Ising model on the sodalite net, with J₁, J₃, J₄, J₅ and h

The infinite sodalite net has sites (2,1,0), (1,2,0), (2,0,1), (0,2,1), (1,0,2), (0,1,2), repeated with periods (2,2,2), (2,−2,2) and (−2,2,2), with metric R² = x² + y² + z². Each site has a spin σ = ±1, and H = Σ J σᵢσⱼ − Σ h σᵢ, counting each pair once, with couplings labelled by symmetry class.

class | R² | example | pairs per site
1 | 2 | (2,1,0) to (1,2,0) | 2
3 | 6 | (1,2,0) to (2,0,1) | 4
4 | 8 | (2,1,0) to (0,1,2) | 2
5 | 10 | (−2,1,0) to (1,2,0) | 4

Bound the ground-state energy per site, E₀, for (J₁, J₃, J₄, J₅, h) = (10, 5, 1, −2, 1), (8, 1, 3, −1, 27) and (3, 1, −1, −1, 5).

With spatial averages M = ⟨σ⟩ and C = ⟨σᵢσⱼ⟩, the energy per site is E = 2J₁C₁ + 4J₃C₃ + 2J₄C₄ + 4J₅C₅ − hM. An inequality that holds in every state of a small cluster can be averaged over all the cluster's symmetry images. That makes it a linear constraint on these moments in any configuration, periodic or not. Below, a, b, c, … are the values on a cluster's sites, in order, and brackets give the classes of their pairs. Each step adds a constraint that the last optimum violates, and minimizes E again. The steps were picked from a wider search, with the final certificate known.

For (10, 5, 1, −2, 1), E = −M + 20C₁ + 20C₃ + 2C₄ − 8C₅. Term by term, E ≥ −51 at the moments (M, C₁, C₃, C₄, C₅) = (1, −1, −1, −1, 1).
On the pair a (2,1,0), b (0,1,2) [in class 4], L₁ = ⟨(1−a)(1−b)⟩ = 1 − 2M + C₄ ≥ 0. It was −2 at the last optimum; now linear programming gives E ≥ −50 at (0, −1, −1, −1, 1).
On the triangle a (2,1,0), b (1,2,0), c (2,0,1) [ab, ac in class 1; bc in 3], ⟨(a+b+c)²⟩ = 3 + 4C₁ + 2C₃ ≥ 1, as the sum is odd, so L₂ = 1 + 2C₁ + C₃ ≥ 0. It was −2; now E ≥ −30 at (0, 0, −1, −1, 1).
On (2,1,0), (2,0,1), (0,2,1) [ab in 1; ac in 3; bc in 4], (a+b+c)² ≥ 1 gives L₃ = 1 + C₁ + C₃ + C₄ ≥ 0. It was −1; now E ≥ −57/2 at (1/2, 0, −1, 0, 1).
On (1,2,0), (2,0,1) [in class 3], L₄ = ⟨(1−a)(1−b)⟩ = 1 − 2M + C₃ ≥ 0. It was −1; now E ≥ −28 at (0, 0, −1, 0, 1).
On (1,−2,0), (2,1,0), (1,0,2) [bc in 3; ac in 4; ab in 5], (b+c−a)² ≥ 1 gives L₅ = 1 + C₃ − C₄ − C₅ ≥ 0. It was −1; now E ≥ −67/3 at (1/3, −1/3, −1/3, −1/3, 1).
On a (2,1,0), b (1,2,0), c (2,0,1), d (0,2,1), e (1,0,2) [ab, ac, bd, ce in 1; ad, ae, bc, de in 3; be, cd in 4], ⟨(a+b+c+d+e)²⟩ = 5 + 8C₁ + 8C₃ + 4C₄ ≥ 1, so L₆ = 1 + 2C₁ + 2C₃ + C₄ ≥ 0. It was −2/3; now E ≥ −37/2 at (1/2, −1/2, 0, 0, 1).
On a (2,−1,0), b (2,1,0), c (1,2,0), d (3,2,0), e (2,0,1) [ae, bc, bd, be in 1; ab, cd in a further class 2, with R² = 4; ce, de in 3; ac, ad in 5], ⟨(b+c+d+e−a)²⟩ = 5 + 4C₁ + 4C₃ − 4C₅ ≥ 1, so L₇ = 1 + C₁ + C₃ − C₅ ≥ 0. It was −1/2; now E ≥ −47/3 at (1/3, −1/3, −1/3, 1/3, 1/3).
On the regular hexagon a (2,1,0), b (1,2,0), c (2,0,1), d (0,2,1), e (1,0,2), f (0,1,2) [ab, ac, bd, ce, df, ef in 1; ad, ae, bc, bf, cf, de in 3; af, be, cd in 4], ⟨(a+b+c+d+e+f−1)²⟩ = 7 − 12M + 12C₁ + 12C₃ + 6C₄ ≥ 1, so L₈ = 1 − 2M + 2C₁ + 2C₃ + C₄ ≥ 0. It was −2/3; now E ≥ −46/3 at (0, −1/3, −1/3, 1/3, 1/3).
The certificate is E + 46/3 = (8/3)L₂ + (8/3)L₅ + (25/6)L₆ + (16/3)L₇ + (1/2)L₈, in which no term is negative. From above, a search of periodic cells suggests σ = −1 only at (0,−1,−2), (3,0,−2), (0,1,−2), (0,−2,−1), (−2,0,−1), (2,0,−1), (0,2,−1), (0,−2,1), (−2,0,1), (2,0,1), (0,2,1), (0,−1,2), (3,0,2), (0,1,2), (1,4,2), (1,−2,4), (2,−1,4), (−2,1,4), (2,1,4), (−1,2,4), (1,2,4), (3,2,4), (2,3,4), (1,0,6), with periods (4,4,0), (4,−4,0), (4,0,8) (48-site cell). Per cell 64 of 96, 128 of 192, 32 of 96 and 64 of 192 pairs are antiparallel, which matches the optimum, so E₀ = −46/3.
Relative to the ordering energy (a uniformly random configuration’s energy minus this one’s), 46/3, the gap went 233%, 226%, 96%, 86%, 83%, 46%, 21%, 2.2%, 0, and dropping one constraint reopens it to 17% (L₂), 17% (L₅), 27% (L₆), 17% (L₇) or 2.2% (L₈). For general couplings the multipliers are (4J₁ − 4J₃ − 4J₄ + 4J₅)/3 on L₂, (8J₃ + 4J₅ − 2J₁ − 4J₄)/3 on L₅, (16J₃ + 4J₄ + 8J₅ − 4J₁ − 3h)/6 on L₆, (2J₁ − 8J₃ + 4J₄ − 16J₅)/3 on L₇ and h/2 on L₈. Varying J₅ alone, the proof holds for −4 ≤ J₅ ≤ −1. Below −4 the structure is beaten by σ = −1 only at (2,0,−1), (0,2,−1), (1,−2,0), (2,1,0), (−1,2,0), (2,3,0), (0,−2,1), (−2,0,1), (1,0,2), (3,0,2), (0,1,2), (0,3,2), with periods (4,4,0), (4,0,4), (0,4,4) (24-site cell), with moments (0, −1/2, 0, 0, 1/2).

For (8, 1, 3, −1, 27), E = −27M + 16C₁ + 4C₃ + 6C₄ − 4C₅. With L₁ to L₈, E ≥ −37 at (1, −1, 1, 1, 1).
On (2,1,0), (1,2,0) [in class 1], L₉ = ⟨(1−a)(1−b)⟩ = 1 − 2M + C₁ ≥ 0. It was −2; now E ≥ −22 at (0, −1, 1, −1, 1).
On the sites of L₅, (a−b+c)² ≥ 1 gives L₁₀ = 1 − C₃ + C₄ − C₅ ≥ 0. It was −2; now E ≥ −35/2 at (1/2, 0, 0, 0, 1).
On a (2,0,−1), b (2,−1,0), c (2,1,0), d (1,2,0), e (3,2,0), f (2,3,0), g (2,0,1), add these lines, whose means follow the arrows:
  −2(a + b + d + e + f + g) − 4c → −16M
  3(ab + bg + df + ef) + 2(ac + cd + ce + cg) → 20C₁
  −2(ad + ae + dg + eg) → −8C₃
  −3(af + bd + be + fg) → −12C₅
  2(ag + de) − 2(bc + cf) → 0, in class 2
Over 2⁷ states the least sum is −16, so L₁₁ = 4 − 4M + 5C₁ − 2C₃ − 3C₅ ≥ 0. It was −1; now E ≥ −97/6 at (1/2, 0, 0, 0, 2/3).
On the sites of L₆, ⟨(a+b+c+d+e−2)²⟩ = 9 − 20M + 8C₁ + 8C₃ + 4C₄ ≥ 1, so L₁₂ = 2 − 5M + 2C₁ + 2C₃ + C₄ ≥ 0. It was −1/2; now E ≥ −139/9 at (1/3, −1/3, 1/3, −1/3, 1/9).
The certificate is E + 139/9 = (8/3)L₁ + (17/9)L₈ + (8/3)L₉ + (4/3)L₁₁ + (13/9)L₁₂. Take σ = −1 only at (0,1,−2), (0,3,−2), (2,0,−1), (2,4,−1), (1,−2,0), (3,−2,0), (1,2,0), (3,2,0), (2,0,1), (2,4,1), (0,1,2), (0,3,2), (0,−2,3), (2,−1,4), (1,2,4), (3,2,4), (2,5,4), (0,−2,5), with periods (4,0,0), (0,8,0), (0,0,8) (48-site cell). Per cell 72 of 96, 48 of 192, 72 of 96 and 112 of 192 pairs are antiparallel, and the moments are (1/4, −1/2, 1/2, −1/2, −1/6), so −139/9 ≤ E₀ ≤ −181/12. The gap, (13/9)·(1/4) = 13/36, comes from L₁₂ = 1/4. The search did not close it.
Relative to the ordering energy, 181/12, the gap went 145%, 46%, 16%, 7.2%, 2.4%, and dropping one constraint widens it to 5.8% (L₁), 7.4% (L₈), 11% (L₉), 13% (L₁₁) or 7.2% (L₁₂). The simpler choice of σ = −1 only at (1,0,−2), (3,0,−2), (0,2,−1), (2,0,1), (0,1,2), (0,3,2), (2,0,3), (0,2,5), with periods (4,0,0), (0,4,0), (0,0,8) (24-site cell) has moments (1/3, −1/3, 1/3, −1/3, 0), so the certificate's nonzero term is L₁₁ = 1/3, and it lies (4/3)·(1/3) = 4/9 above the lower bound.

For (3, 1, −1, −1, 5), E = −5M + 6C₁ + 4C₃ − 2C₄ − 4C₅. With L₁ to L₁₂, E ≥ −75/11 at (3/11, −5/11, −1/11, 7/11, 3/11).
On the tetrahedron a (1,−2,0), b (2,1,0), c (2,0,1), d (1,0,2) [bc, cd in 1; ac, bd in 3; ad in 4; ab in 5], ⟨(b+c+d−a−1)²⟩ = 5 − 4M + 4C₁ − 2C₄ − 2C₅ ≥ 1, so L₁₃ = 2 − 2M + 2C₁ − C₄ − C₅ ≥ 0. It was −4/11; now E ≥ −58/9 at (2/9, −1/3, −1/9, 1/3, 5/9).
On a (2,−1,0), b (2,1,0), c (1,2,0), d (3,2,0) [bc, bd in 1; ab, cd in 2; ac, ad in 5], ⟨(b+c+d−a−1)²⟩ = 5 − 4M + 4C₁ − 4C₅ ≥ 1, so L₁₄ = 1 − M + C₁ − C₅ ≥ 0. It was −1/9; now E ≥ −45/7 at (1/7, −3/7, −1/7, 3/7, 3/7).
On a (2,0,−1), b (0,2,−1), c (2,−1,0), d (2,1,0), e (−1,2,0), f (1,2,0), g (3,2,0), k (2,3,0), l (2,0,1), m (0,2,1), o (0,−1,2), p (−1,0,2), r (1,0,2), s (3,0,2), t (0,1,2), u (0,3,2), v (2,0,3), w (0,2,3), add:
  −(a + b + c + e + g + k + o + p + s + u + v + w) − 8(d + f + l + m + r + t) → −60M
  7(df + dl + fm + lr + mt + rt) + 3(ad + bf + cl + dg + em + fk + ls + mu + or + pt + rv + tw) − (ac + be + gk + op + sv + uw) → 72C₁
  3(ag + bk + cs + eu + ov + pw) + 2(af + bd + cr + ds + et + fu + gl + km + lo + mp + rw + tv) + dm + dr + fl + ft + lt + mr → 48C₃
  −2(ab + co + ep + gs + ku + vw) − 4(dt + fr + lm) → −24C₄
  −2(ak + ar + as + bg + bt + bu + cf + cg + cv + de + dv + ek + ew + fw + gm + kl + lp + mo + os + ow + pu + pv + ru + st) → −48C₅
Over 2¹⁸ states the least sum is −68, so L₁₅ = 17 − 15M + 18C₁ + 12C₃ − 6C₄ − 12C₅ ≥ 0. It was −16/7; now E ≥ −17/3 at (43/93, −5/93, −1/31, 15/31, 15/31).
The certificate is E + 17/3 = (1/3)L₁₅. Take σ = −1 only where z ≡ 1 mod 2 (6-site cell). Per cell 8 of 12, 16 of 24, 0 of 12 and 16 of 24 pairs are antiparallel, and the moments are (1/3, −1/3, −1/3, 1, −1/3), so E₀ = −17/3.
Relative to the ordering energy, 17/3, the gap went 20%, 14%, 13%, 0, and dropping one constraint reopens it to 13% (L₁₅).

The searches whose results were kept took 2 s.